Two-electron density-matrix bounds for singlet p-benzyne (C₆H₄) with C2–H1 at 1.3 Å, (8e, 8o)

The model geometry, chosen for the singlet, is planar D2h, with these bond lengths in Å: C1–C2, C1–C6, C3–C4, C4–C5 1.34; C2–C3, C5–C6 1.45; C2–H1, C3–H2, C5–H3, C6–H4 1.08. Angles: C6–C1–C2 124°, H1–C2–C1 126°. From there C2–H1 is set to 1.3 Å, the pieces moving rigidly. H is the Coulomb Hamiltonian of 8 electrons in the 8 natural orbitals of a ¹A′ CASSCF/6-31G solution, with 16 inner orbitals (14 a′, 2 a″) kept full. This finite model is defined by its integrals in double precision, and its lower bounds say nothing about the continuum.

Orbitals (Cs labels; main atomic weights):
1 (a′): σ(C2–C3, C3–H2); C3 2s 26%, C3 2p 25%, H2 1s 19%
2 (a′): σ(C2–C3, C3–H2); C3 2p 50%, H2 1s 22%
3 (a′): σ(C2–H1); H1 1s 44%, C2 2p 41%
4 (a″): π(C2–C3); C2 2p 44%, C3 2p 41%
5 (a″): π*(C2–C3); C2 2p 41%, C3 2p 40%
6 (a′): σ*(C2–H1); H1 1s 54%, C2 2p 25%
7 (a′): σ*(C2–C3, C3–H2); C3 2s 32%, H2 1s 28%, C2 2p 15%
8 (a′): σ*(C2–C3, C3–H2); C3 2p 41%, H2 1s 28%

The determinant Φ with occupations |22220000⟩ lies at −229.1616 hartree. E is H's lowest singlet eigenvalue, in millihartree (mEh) from there, and −E will be called the correlation energy. How closely does each positivity condition bound E, and what does it forbid?

Energy bounds are rounded outwards (lower ones down, upper ones up). The gaps and percentages that follow come from the printed numbers, and are rounded down where marked ≥.

⟨H⟩ is linear in the one- and two-electron density matrices (the moments), so its minimum under conditions that every state obeys is a lower bound, here certified in interval arithmetic. The minimizing moments are called the optimum. With annihilators a, occupations n = a†a and their total N, ⟨B†B⟩ ≥ 0 for any linear combination B of monomials aa (D), a†a† (Q) or a†a (G). For aaa (T1) or a†aa (T2), the three-electron terms cancel in ⟨B†B + BB†⟩ ≥ 0. The moments are spin-invariant, and obey the sum rules ⟨X(N − 8)⟩ = ⟨XS_z⟩ = 0 for X = 1 or a†a. So the 8 electrons form 10 singlet and 18 triplet pairs, as do the 8 holes. The 616 distinct moments fill blocks of these sizes.
operators | A′ | A″
D, Q, spin 0 | 24 | 12
D, Q, spin 1 | 16 | 12
G, spin 0 | 40 | 24
G, spin 1 | 40 | 24
T1, spin 1/2 | 94 | 74
T1, spin 3/2 | 26 | 30
T2, spin 1/2 | 288 | 224
T2, spin 3/2 | 120 | 104

H couples Φ by V = 112 mEh to a function with occupations |22202000⟩ that lies Δ = 729 above it, so those two alone reach about Δ/2 − √(V² + Δ²/4) = −17. Full CI (924 ¹A′ functions) gives a state Ψ with the leading weights |22220000⟩ 0.941, |22202000⟩ 0.016, |22020200⟩ 0.015, |11220011⟩ 0.0043, |21211001⟩ 0.0039, |12211010⟩ 0.0036 and occupations 1.983, 1.980, 1.964, 1.954, 0.046, 0.037, 0.020, 0.017. Ψ proves E ≤ −88.867 and is numerically exact, so a lower bound's gap to that is its own slack. Among cheaper upper bounds, CISD (87 functions) gives −84.8, CISDT (299 functions) gives −85.0 and CISDTQ (625 functions) gives −88.797.

In the ladder, Pauli caps each spin orbital at one electron. An eigenvalue is the least value of a condition's mean square over B with coefficients of norm 1, and the last column has those below −10⁻⁵ of the next two conditions, at each optimum.
conditions | E ≥ | gap | gap over −E | seconds | eigenvalues
D | −3727 | 3638.133 | 4094% | 0.1 | Q −3.0, G −12
D+Pauli | −2540 | 2451.133 | 2758% | 0.09 | Q −1.0, G −3.9
DQ | −617 | 528.133 | 594% | 0.1 | G −2.6, T1 −0.48
DG | −101.00 | 12.133 | 14% | 0.2 | Q −0.035, T1 −0.032
DQG | −97.42 | 8.553 | 9.6% | 0.2 | T1 −0.0052, T2 −0.0077
DQG+T1 | −90.867 | 2.00 | 2.3% | 0.5 | T2 −0.0021
DQG+T2 | −89.115 | 0.248 | 0.28% | 3.5 | –
DQG+T1+T2 | −89.115 | 0.248 | 0.28% | 4.0 | –

D alone lets orbital 3 [σ(C2–H1)] hold 3.42 electrons, and Pauli closes 33% of the D gap.

The D+Pauli optimum violates Q, for example on orbital 3 [σ(C2–H1)]. For B = a†₃↑a†₃↓, B†B = (1−n₃↑)(1−n₃↓) = 1 − n₃↑ − n₃↓ + n₃↑n₃↓ has the mean 0.016 in Ψ, but −0.952 in that optimum. In all, Q closes 78% of the D+Pauli gap. Imposing this inequality alone gives E ≥ −2260, or 15% of the gain from Q.

The DQ optimum violates G, for example on orbitals 2 [σ(C2–C3, C3–H2)], 3 [σ(C2–H1)] and 8 [σ*(C2–C3, C3–H2)]. Take B₁ = a†₃↑a₂↓ and B₂ = a†₃↑a₈↓.
rounded mean of | Ψ | DQ
B₁†B₁ = n₂↓(1−n₃↑) = n₂↓ − n₂↓n₃↑ | 0.018 | 0.181
B₂†B₂ = (1−n₃↑)n₈↓ = n₈↓ − n₃↑n₈↓ | 0.001 | −0.009
B₁†B₂ = (1 − n₃↑)a†₂↓a₈↓ | 0.000 | 0.312
The last column's −0.009 for B₂ is already impossible, and the cross term makes it worse. For B = B₁ − B₂, ⟨B†B⟩ = 0.181 − 0.009 − 2×0.312 = −0.452, against 0.019 in Ψ. In all, G closes 98% of the DQ gap. Imposing this 2×2 block alone gains next to nothing. All of G on these 3 orbitals gives E ≥ −595, or 4.2% of the gain from G.

The DG optimum violates Q, for example on orbitals 3 [σ(C2–H1)], 4 [π(C2–C3)] and 5 [π*(C2–C3)]. Take B₁ = a†₅↑a†₅↓, B₂ = a†₄↑a†₄↓ and B₃ = a†₃↑a†₃↓.
rounded mean of | Ψ | DG
B₁†B₁ = (1−n₅↑)(1−n₅↓) = 1 − n₅↑ − n₅↓ + n₅↑n₅↓ | 0.971 | 0.969
B₂†B₂ = (1−n₄↑)(1−n₄↓) = 1 − n₄↑ − n₄↓ + n₄↑n₄↓ | 0.017 | 0.020
B₃†B₃ = (1−n₃↑)(1−n₃↓) = 1 − n₃↑ − n₃↓ + n₃↑n₃↓ | 0.016 | 0.019
B₁†B₂ = a₅↓a₅↑a†₄↑a†₄↓ = a†₄↑a†₄↓a₅↓a₅↑ | −0.126 | −0.136
B₁†B₃ = a₅↓a₅↑a†₃↑a†₃↓ = a†₃↑a†₃↓a₅↓a₅↑ | −0.010 | −0.042
B₂†B₃ = a₄↓a₄↑a†₃↑a†₃↓ = a†₃↑a†₃↓a₄↓a₄↑ | 0.002 | −0.011
For B = B₁ + 4B₂ + 3B₃, the last column gives ⟨B†B⟩ = 0.969 + 16×0.020 + 9×0.019 − 8×0.136 − 6×0.042 − 24×0.011 = −0.144, against 0.367 in Ψ. In all, Q closes 30% of the DG gap. Imposing this 3×3 block alone gives E ≥ −100.81, or 5.3% of the gain from Q. All of Q on these 3 orbitals gives E ≥ −100.81, or 5.3% of that gain.

The DQG optimum violates T1, for example on orbitals 3 [σ(C2–H1)], 4 [π(C2–C3)], 5 [π*(C2–C3)] and 6 [σ*(C2–H1)]. Take B₁ = a₆↑a₄↓a₄↑ and B₂ = a₅↑a₄↑a₃↓ (braces are anticommutators).
rounded mean of | Ψ | DQG
{B₁†, B₁} = n₄↑n₄↓n₆↑ + (1−n₄↑)(1−n₄↓)(1−n₆↑) = 1 − n₄↑ − n₄↓ − n₆↑ + n₄↑n₄↓ + n₄↑n₆↑ + n₄↓n₆↑ | 0.0324 | 0.0328
{B₂†, B₂} = n₃↓n₄↑n₅↑ + (1−n₃↓)(1−n₄↑)(1−n₅↑) | 0.0018 | 0.0002
{B₁†, B₂} = −[n₄↑ + (1−n₄↑)]a†₄↓a†₆↑a₅↑a₃↓ = −a†₄↓a†₆↑a₅↑a₃↓ | −0.0054 | −0.0092
In the last column the cross term's size exceeds the Cauchy–Schwarz limit √(0.0328×0.0002) = 0.0026. For B = B₁ + 3B₂, ⟨B†B + BB†⟩ = 0.0328 + 9×0.0002 − 6×0.0092 = −0.0206, against 0.0162 in Ψ. In all, T1 closes 77% of the DQG gap. Imposing this 2×2 block alone gives E ≥ −97.34, or 1.2% of the gain from T1. All of T1 on these 4 orbitals gives E ≥ −96.85, or 8.7% of that gain.

The DQG optimum violates T2, for example on orbitals 3 [σ(C2–H1)], 4 [π(C2–C3)], 5 [π*(C2–C3)] and 6 [σ*(C2–H1)]. Take B₁ = a†₄↓a₅↑a₃↑ and B₂ = a†₃↓a₆↑a₃↑.
rounded mean of | Ψ | DQG
{B₁†, B₁} = n₃↑(1−n₄↓)n₅↑ + (1−n₃↑)n₄↓(1−n₅↑) = n₄↓ − n₃↑n₄↓ + n₃↑n₅↑ − n₄↓n₅↑ | 0.0330 | 0.0331
{B₂†, B₂} = n₃↑(1−n₃↓)n₆↑ + (1−n₃↑)n₃↓(1−n₆↑) | 0.0015 | 0.0004
{B₁†, B₂} = −[n₃↑ + (1−n₃↑)]a†₃↓a†₅↑a₆↑a₄↓ = −a†₃↓a†₅↑a₆↑a₄↓ | −0.0054 | −0.0092
In the last column the cross term's size exceeds the Cauchy–Schwarz limit √(0.0331×0.0004) = 0.0036. For B = B₁ + 3B₂, ⟨B†B + BB†⟩ = 0.0331 + 9×0.0004 − 6×0.0092 = −0.0185, against 0.0141 in Ψ. In all, T2 closes 97% of the DQG gap. Imposing this 2×2 block alone gives E ≥ −97.07, or 4.2% of the gain from T2. All of T2 on these 4 orbitals gives E ≥ −96.62, or 9.6% of that gain.

T2 closes 88% of the DQG+T1 gap. Its eigenvalue −0.0021 at that optimum belongs to B = 0.44 n₆↑a₃↑ + 0.40 n₆↓a₃↑ − 0.39 n₃↓a₃↑ − 0.18 a†₅↑a₆↑a₄↑ − 0.17 a†₃↓a₆↓a₆↑ + …

The optima's moments, here and above, are uncertified. In this selection, n with no arrow counts both spins, and S is an orbital's spin.
rounded mean of | Ψ | DQG+T1+T2 | DQG+T1 | DQG | DQ
n₁ | 1.983 | 1.983 | 1.982 | 1.979 | 1.209
n₂ | 1.980 | 1.979 | 1.978 | 1.978 | 1.183
n₃ | 1.964 | 1.963 | 1.963 | 1.960 | 1.075
n₄ | 1.954 | 1.954 | 1.953 | 1.946 | 1.292
n₅ | 0.046 | 0.046 | 0.049 | 0.054 | 0.708
n₆ | 0.037 | 0.037 | 0.038 | 0.040 | 0.919
n₇ | 0.020 | 0.020 | 0.021 | 0.022 | 0.820
n₈ | 0.017 | 0.017 | 0.018 | 0.020 | 0.795
a†₅↑a†₅↓a₄↓a₄↑ | −0.126 | −0.126 | −0.127 | −0.131 | −0.179
a†₆↑a†₆↓a₃↓a₃↑ | −0.123 | −0.123 | −0.125 | −0.131 | −0.037
a†₈↑a†₈↓a₂↓a₂↑ | −0.051 | −0.051 | −0.054 | −0.062 | 0.157
S₄·S₅ | −0.006 | −0.006 | −0.006 | −0.005 | 0.000

So −89.115 ≤ E ≤ −88.867. CISD provably holds at least 84.8/97.42 ≥ 87.0% of the correlation energy by DQG, and 84.8/89.115 ≥ 95.1% by DQG+T1+T2.